Metropolis dynamics of binary sequences without 101 or 1111

Each site of an infinite chain holds 0 or 1. There may be no string 101 and no string 1111. A configuration's weight has a factor 2 for each 1. Each site flips at the rate min(1, new weight/old weight). Bound the generator's gap Δ in equilibrium.

All bounds are rounded outwards (lower ones down, upper ones up). The percentage width comes from the printed bounds, as does the percentage after “at least”, which is rounded down.

Minus the generator is H = Σhᵢ, where hᵢ flips site i (the dot), and is a projector times the sum g of its two rates:
context | 0 → 1 | 1 → 0 | g
000·000 000·001 000·100 000·110 001·000 001·001 011·000 011·001 100·000 100·001 100·100 100·110 | 1 | 1/2 | 3/2
Elsewhere its value is forced.
The moves connect all fillings of 3 or more sites, so only constants are invariant.

On 2 free sites (in parentheses) between fixed ones, the nonzero blocks of H are
000(00,01,10,11)000 (and 3 more with this spectrum): [[4,−2,−2,0], [−1,3,0,−2], [−1,0,3,−2], [0,−1,−1,2]]/2, eigenvalues 0, 3/2 (×2), 3
000(00,10)010 (and 19 more with this spectrum): [[2,−2], [−1,1]]/2, eigenvalues 0, 3/2
000(00,01,11)100 (and 3 more with this spectrum): [[2,−2,0], [−1,3,−2], [0,−1,1]]/2, characteristic polynomial x(4x² − 12x + 7), eigenvalues 0, (3 − √2)/2, (3 + √2)/2

On 3 free sites, the slowest blocks of H are
000(000,001,010,011,100,110,111)000 (and 3 more with this spectrum): [[6,−2,−2,0,−2,0,0], [−1,3,0,−2,0,0,0], [−1,0,5,−2,0,−2,0], [0,−1,−1,4,0,0,−2], [−1,0,0,0,3,−2,0], [0,0,−1,0,−1,4,−2], [0,0,0,−1,0,−1,2]]/2, characteristic polynomial x(x − 1)(x − 2)(2x − 5)(4x³ − 32x² + 75x − 46), eigenvalues 0, 0.958, 1, 2, 5/2, …
000(000,001,011,100)100 (and 3 more with this spectrum): [[4,−2,0,−2], [−1,3,−2,0], [0,−1,1,0], [−1,0,0,1]]/2, characteristic polynomial x(2x − 3)(4x² − 12x + 3), eigenvalues 0, (3 − √6)/2, 3/2, (3 + √6)/2
000(000,001,100)110 (and 7 more with this spectrum): [[4,−2,−2], [−1,1,0], [−1,0,1]]/2, eigenvalues 0, 1/2, 5/2
001(000,100,110)010 (and 3 more with this spectrum): [[2,−2,0], [−1,3,−2], [0,−1,1]]/2, characteristic polynomial x(4x² − 12x + 7), eigenvalues 0, (3 − √2)/2, (3 + √2)/2

The transfer matrix on 000, 001, 010, 011, 100, 110, 111 is [[1,2,0,0,0,0,0], [0,0,1,2,0,0,0], [0,0,0,0,1,0,0], [0,0,0,0,0,1,2], [1,2,0,0,0,0,0], [0,0,0,0,1,0,0], [0,0,0,0,0,1,0]]. From x²(x⁵ − x⁴ − 2x² − 4x − 8) = 0 its top eigenvalue is 2.173, with left vector (1, 2, 0.9205, 1.841, 1.173, 1.627, 1.695) and right (1, 0.5863, 0.4603, 0.4068, 1, 0.4603, 0.2118). Unrounded, these give P(0000) = 0.082, P(0001) = 0.096, P(0010) = 0.075, P(0011) = 0.133, P(0100) = 0.075, P(0110) = 0.069, P(0111) = 0.064, P(1000) = 0.096, P(1001) = 0.113, P(1100) = 0.133, P(1110) = 0.064.

Upper bounds. A test function Σₓe^(ikx)uₓ gives Δ ≤ f/S, its Dirichlet form over its variance, per site. Below, [w] is 1 where the string w occurs and 0 elsewhere. For u = [0] at k = π/2, f sums probability × rate × |change|² over one direction of each move that contributes: 0(1→0) 0.208 × 1/2 × 1; 1(1→0)0 0.133 × 1/2 × 1. S is the Fourier sum of the covariances at all distances, and both come from unrounded values. The best few distinct bounds from each length of string, with k the best multiple of π/2 or π/3 for each u:
u | mean | covariance at distance 0, 1, … | k | S | f | Δ ≤
[0] | 0.595 | 0.241, 0.0326, −0.101 | π/2 | 0.477 | 0.171 | 0.359
[00] | 0.386 | 0.237, 0.0286, −0.0673 | π/2 | 0.3520 | 0.2084 | 0.593
[11] | 0.197 | 0.158, 0.0250, −0.0388 | π/3 | 0.2966 | 0.1331 | 0.449
[001] | 0.208 | 0.165, −0.0434, −0.0434 | π/2 | 0.2862 | 0.1708 | 0.597
[011] | 0.133 | 0.115, −0.0177, −0.0177 | π/3 | 0.1395 | 0.1012 | 0.726
[1001] | 0.113 | 0.0998, −0.0127, −0.0127, 0.00928 | π/2 | 0.1608 | 0.1125 | 0.700
Optimizing u on 4, 5, 6, 7, 9 sites (4, 7, 13, 22, 60 parameters, 0.07 s) gives Δ ≤ 0.219, 0.212, 0.199, 0.198, 0.198 at k = 5π/12.

Lower bounds. Let εₘ be the least nonzero level of m consecutive terms with the worst fixed boundary. Terms more than 3 apart commute, so their products are ≥ 0, and ‖h‖ ≤ 3/2. Squaring the block and adding its translates, as Knabe did, then gives Δ ≥ (mεₘ − 3² × 3/2)/(m − 3), which no length below makes positive. More flexibly, a semidefinite program makes Σᵢⱼhᵢhⱼ/(m − |i − j|) − γΣhᵢ/m + Y⊗1 − 1⊗Y ≥ 0 on the block, where Y acts on the excited states of m − 1 terms, within each class of strings that they connect. Over all translates Y cancels and only distant products are missing, so H² ≥ γH and Δ ≥ γ.
m | largest matrix | εₘ ≥ | that boundary | unknowns in Y | γ | seconds
4 | 11 | 0.2752 | 001…010 | 208 | fails (≈ −0.27) | 0.08
5 | 18 | 0.2752 | 001…111 | 669 | fails (≈ −0.076) | 0.2
6 | 31 | 0.1977 | 001…100 | 2027 | 0.148 | 2
7 | 53 | 0.2330 | 001…100 | 5991 | 0.183 | 24
8 | 89 | 0.2328 | 000…100 | – | not run | 0.04
9 | 149 | 0.2213 | 001…100 | – | not run | 0.1

What mattered at m = 6. Each version of that inequality is limited by a worst block state (uncertified), whose products at distance 0, 1, … add up to about the best γ, in units of its energy. With Y = 0 it has 21, 9, 20, 20, 9, 21% of its energy on successive terms (averaged over degenerate states), whereas Y forces equal shares.
version | % of its energy in the leading contexts | products by distance | γ
Y = 0 | 100·001: 22, 000·100: 14, 001·000: 14, 000·110: 10, the rest: 40 | 1.500, −0.360, −1.435, 0.025, 0.032, 0.0002 | none
no products beyond distance 3 | 000·110: 14, 011·000: 14, 100·001: 13, 011·001: 12, the rest: 47 | 1.500, −0.195, −1.012, −0.444 | none
full | 000·110: 13, 011·000: 13, 011·001: 12, 100·110: 12, the rest: 50 | 1.500, −0.266, −0.816, −0.333, 0.029, 0.036 | 0.148

So 0.183 ≤ Δ ≤ 0.198, a width of 7.6% of the upper bound. The level ε₉ exceeds Δ by at least 11%.